Weighted cluster bounds for the Kondo–Heisenberg model on the diamond lattice at n = 1

Spin-½ electrons move on an infinite three-dimensional lattice with sites A and B in each cell. Each site i also has a localized spin ½, labelled i′. Each cell's bonds, with the far end's cell offset in brackets, are A–B, B–A(1,0,0), B–A(0,1,0), B–A(0,0,1). Each site has four bonds.

  H = Σ_bonds [−t T_ij + J′ S_i′·S_j′] + Σ_sites J_K S_i·S_i′,

with T_ij = Σ_σ (c†_iσ c_jσ + h.c.) and S_i the spin at i. Here t = 1, J′ = 0.2 and J_K = 3. There is n = 1 electron per site, and e is the ground-state energy per site. How well do clusters of 2 to 6 sites bound e from below?

Bounds are rounded outwards (lower ones down, upper ones up), and levels are rounded down unless marked “about”. Gaps and percentages come from the printed numbers.

Single bonds. Sharing each site's terms equally among its bonds writes H as a sum of two-site operators h.
  4 per cell: h = −T_12 + 0.2 S_1′·S_2′ + 0.75(S_1·S_1′ + S_2·S_2′). With N = 0 to 4 electrons the lowest levels are −0.15, −0.2375 − 0.075√229 ≥ −1.3725, −2.2874, −0.2375 − 0.075√229 ≥ −1.3725 and −0.15.
The minima add, so e ≥ 4 × (−2.2874)/2 = −4.5748.

Upper bounds come from trial states. Uncorrelated sites, filled at random so as to minimize just the on-site terms, have energy −2.25. A Fermi sea among frozen local spins (hardly any net spin) gives e ≤ −2.0869. Separate rods holding 5/8 of the bonds, in matrix-product states of bond dimension 120, give e ≤ −2.5595. A gap is the distance from a lower bound to −2.5595, relative to the energy −2.25 + 2.5595 = 0.3095 gained over the uncorrelated sites.

Anderson's clusters. Averaging a ground state over the lattice's symmetries keeps its energy and gives equivalent terms equal means. All sites are equivalent. So if a cluster operator h has the same total coefficient, for each type of term, as one cell of H, then 2e = ⟨h⟩, which is at least the lowest level λ of h over all sectors of particle number and Sᶻ. Particle–hole symmetry makes a chemical potential unnecessary. A cluster's means refer to the lowest state of h, or to a mixture if there are several. The table gives the lower bound on e when each total is shared equally, and when the shares are optimized. Sites are named by position, so B100 is site B of cell (1,0,0).
row | sites | shape | bonds | largest sector | equal weights | optimized | gap | seconds
(a) | A000 B000 A001 | path | 2 | 56 | −3.8066 | −3.4728 | 295% | 0.1
(b) | A000 B000 A001 A010 | star | 3 | 346 | −3.5393 | −3.0563 | 161% | 0.2
(c) | A000 B000 A001 A010 A100 | star | 4 | 2252 | −3.3964 | −2.8399 | 91% | 1
(d) | B000 A001 B001 A010 B010 A011 | 6-ring | 6 | 15184 | −3.3141 | −3.3141 | 244% | 22
Optimized, (b) with 4 sites beats every equal-weight row.

Number the sites as listed, from 1. Row (a) has bonds 12 23. Its optimized weights round to
  h = −4(T_12 + T_23)/2 + 6 S_2·S_2′ + 0.8(S_1′·S_2′ + S_2′·S_3′)/2.
With 0, 1, 2, … electrons the lowest levels are about −0.40, −5.88, −6.946, −6.946, −6.946, −5.88, −0.40. The proved minimum gives e ≥ −6.9456/2 = −3.4728.

Row (b) has bonds 12 23 24. Its optimized weights round to
  h = −4(T_12 + T_23 + T_24)/3 + 0.11(S_1·S_1′ + S_3·S_3′ + S_4·S_4′)/3 + 5.89 S_2·S_2′ + 0.8(S_1′·S_2′ + S_2′·S_3′ + S_2′·S_4′)/3.
The levels are about −0.33, −5.42, −6.077, −6.094, −6.112, −6.094, −6.077, −5.42, −0.33. The proved minimum gives e ≥ −6.1125/2 ≥ −3.0563.

Row (c) has bonds 12 23 24 25. In its certificate, h is the sum over rows of the coefficient times the average of the operators.
operators | equal share | mean at equal shares (uncertified) | optimized coefficient, rounded
S_i·S_i′, total 6:
  S_1·S_1′, S_3·S_3′, S_4·S_4′, S_5·S_5′ | 4/5 | −0.57 | 0.17
  S_2·S_2′ | 1/5 | −0.19 | 5.83
The terms that leave no choice add −4(T_12 + T_23 + T_24 + T_25)/4 + 0.8(S_1′·S_2′ + S_2′·S_3′ + S_2′·S_4′ + S_2′·S_5′)/4.
The levels are about −0.30, −5.16, −5.62, −5.636, −5.657, −5.680, −5.657, −5.636, −5.62, −5.16, −0.30. The proved minimum gives e ≥ −5.6797/2 ≥ −2.8399. Equal weights let ⟨S_2·S_2′⟩ exceed ⟨S_1·S_1′⟩ by 0.38, and the optimum brings both to about −0.50.

Reweighting (c) gains 0.5565, or 66% of its gap at equal weights.

The gap 0.2804 of (c) splits among the terms of H by the difference of their uncertified means:
term | coefficient per site | mean in the bound | in the best trial state | part of the gap
T_ij | −2 | 0.6241 | 0.3091 | 0.6300
S_i·S_i′ | 3 | −0.5046 | −0.6384 | −0.4014
S_i′·S_j′ | 0.4 | −0.1946 | −0.0653 | 0.0517
These approximate parts add up to 0.2803.

Result: −2.8399 ≤ e ≤ −2.5595, a gap of 91%. The lower bound comes from row (c), as worked above.